Ising model on the square-kagome lattice, with J₁, J₂ and Y

The infinite square-kagome lattice has sites (−1,−1), (1,−1), (−1,1), (1,1) of type A and (3,0), (0,3) of type B, repeated with periods (6,0) and (0,6), with metric R² = x² + y². Each site has a spin σ = ±1, and H = Σ J σᵢσⱼ + Σ Y σᵢσⱼσₖσₗ, counting each pair once, with couplings labelled by symmetry class. Y acts on every image of the 4-site cluster (1,−1), (3,0), (−1,1), (1,1) (4/3 per site).

class | R² | example | pairs per site
1 | 4 | (−1,1) to (1,1), A–A | 2/3
2 | 5 | (1,1) to (3,0), A–B | 4/3

Bound the ground-state energy per site, E₀, for (J₁, J₂, Y) = (3, 2, −2), (4, −4, 1) and (4, 1, −1).

With spatial averages C = ⟨σᵢσⱼ⟩ and U = ⟨σᵢσⱼσₖσₗ⟩, the energy per site is E = (2/3)J₁C₁ + (4/3)J₂C₂ + (4/3)YU. An inequality that holds in every state of a small cluster can be averaged over all the cluster's symmetry images. That makes it a linear constraint on these moments in any configuration, periodic or not. Below, a, b, c, … are the values on a cluster's sites, in order, and brackets give the classes of their pairs. Each step adds a constraint that the last optimum violates, and minimizes E again. The steps were picked from a wider search, with the final certificate known.

For (3, 2, −2), E = 2C₁ + (8/3)C₂ − (8/3)U. Term by term, E ≥ −22/3 at the moments (C₁, C₂, U) = (−1, −1, 1).
On the triangle a (1,−1), b (3,0), c (1,1) [ac in class 1; ab, bc in 2], ⟨(a+b+c)²⟩ = 3 + 2C₁ + 4C₂ ≥ 1, as the sum is odd, so L₁ = 1 + C₁ + 2C₂ ≥ 0. It was −2 at the last optimum; now linear programming gives E ≥ −14/3 at (−1, 0, 1).
On the 4-site cluster a (1,−1), b (3,0), c (−1,1), d (1,1), add these lines, whose means follow the arrows:
  cd → C₁
  −ab → −C₂
  −abcd → −U
Over 2⁴ states the least sum is −1, so L₂ = 1 + C₁ − C₂ − U ≥ 0. It was −1; now E ≥ −38/9 at (−1/3, −1/3, 1).
On a (−1,−1), b (1,−1), c (3,0), d (−1,1), e (1,1), add:
  ad → C₁
  −(abce + bcde) → −2U
Over 2⁵ states the least sum is −1, so L₃ = 1 + C₁ − 2U ≥ 0. It was −4/3; now E ≥ −10/3 at (1, −1, 1).
On the sites of L₂, add:
  −cd → −C₁
  ab → C₂
  −abcd → −U
Over 2⁴ states the least sum is −1, so L₄ = 1 − C₁ + C₂ − U ≥ 0. It was −2; now E ≥ −8/3 at (0, −1/2, 1/2).
The certificate is E + 8/3 = (7/6)L₁ + (7/6)L₃ + (1/3)L₄, in which no term is negative. From above, a search of periodic cells suggests σ = −1 only where x − y ≡ 0, 4 mod 6 (6-site cell). Per cell 2 of 4 and 6 of 8 pairs are antiparallel, which matches the optimum, so E₀ = −8/3.
Relative to the ordering energy (a uniformly random configuration’s energy minus this one’s), 8/3, the gap went 175%, 75%, 58%, 25%, 0, and dropping one constraint reopens it to 75% (L₁), 58% (L₃) or 25% (L₄). For general couplings the multipliers are (J₁ + 3J₂ + Y)/6 on L₁, (J₁ − J₂ − 3Y)/6 on L₃ and (J₂ − J₁ − Y)/3 on L₄. Varying Y alone, the proof holds for −9 ≤ Y ≤ −1. Below −9 the structure is beaten by σ = +1 everywhere, with moments (1, 1, 1). Above −1 it is beaten by σ = +1 only where x − y ≡ 1, 2 mod 3 (6-site cell), with moments (−1, 0, 0).

For (4, −4, 1), E = (8/3)C₁ − (16/3)C₂ + (4/3)U. With L₁ to L₄, E ≥ −28/3 at (−1, 1, −1).
On the sites of L₁, (a−b+c)² ≥ 1 gives L₅ = 1 + C₁ − 2C₂ ≥ 0. It was −2; now E ≥ −4 at (−1, 0, −1).
On the sites of L₃, add:
  ad → C₁
  abce + bcde → 2U
Over 2⁵ states the least sum is −1, so L₆ = 1 + C₁ + 2U ≥ 0. It was −2, but (1, 1, −1) still reaches −4.
On the sites of L₂, add:
  −cd → −C₁
  −ab → −C₂
  abcd → U
Over 2⁴ states the least sum is −1, so L₇ = 1 − C₁ − C₂ + U ≥ 0. It was −2; now E ≥ −10/3 at (0, 1/2, −1/2).
The certificate is E + 10/3 = (5/2)L₅ + (1/2)L₆ + (1/3)L₇. Take σ = −1 only where x + y ≡ 2 mod 3 (6-site cell). Per cell 2 of 4 and 2 of 8 pairs are antiparallel, which matches the optimum, so E₀ = −10/3.
Relative to the ordering energy, 10/3, the gap went 180%, 20%, 20%, 0, and dropping one constraint reopens it to 100% (L₅), 20% (L₆) or 20% (L₇). As C₂ = 1/2 − (3/8)L₅ + (1/8)L₆ − (1/4)L₇, any configuration within ε of E₀ has 1/2 − (3/4)ε ≤ C₂ ≤ 1/2 + (1/4)ε.

For (4, 1, −1), E = (8/3)C₁ + (4/3)C₂ − (4/3)U. With L₁ to L₇, E ≥ −8/3 at (−1, 0, 0).
The certificate is E + 8/3 = (2/3)L₁ + (2/3)L₃ + (4/3)(1 + C₁). Take σ = +1 only where x − y ≡ 1, 2 mod 3 (6-site cell). Per cell 4 of 4 and 4 of 8 pairs are antiparallel, which matches the optimum, so E₀ = −8/3.
Relative to the ordering energy, 8/3, dropping one constraint reopens the gap to 50% (L₁). Dropping just L₃ costs nothing. In this structure (0,3) and (3,0) and their periodic copies can each change at no cost, and no two share a term, so the residual entropy is at least (1/3) ln 2 per site.

The searches whose results were kept took 0.4 s.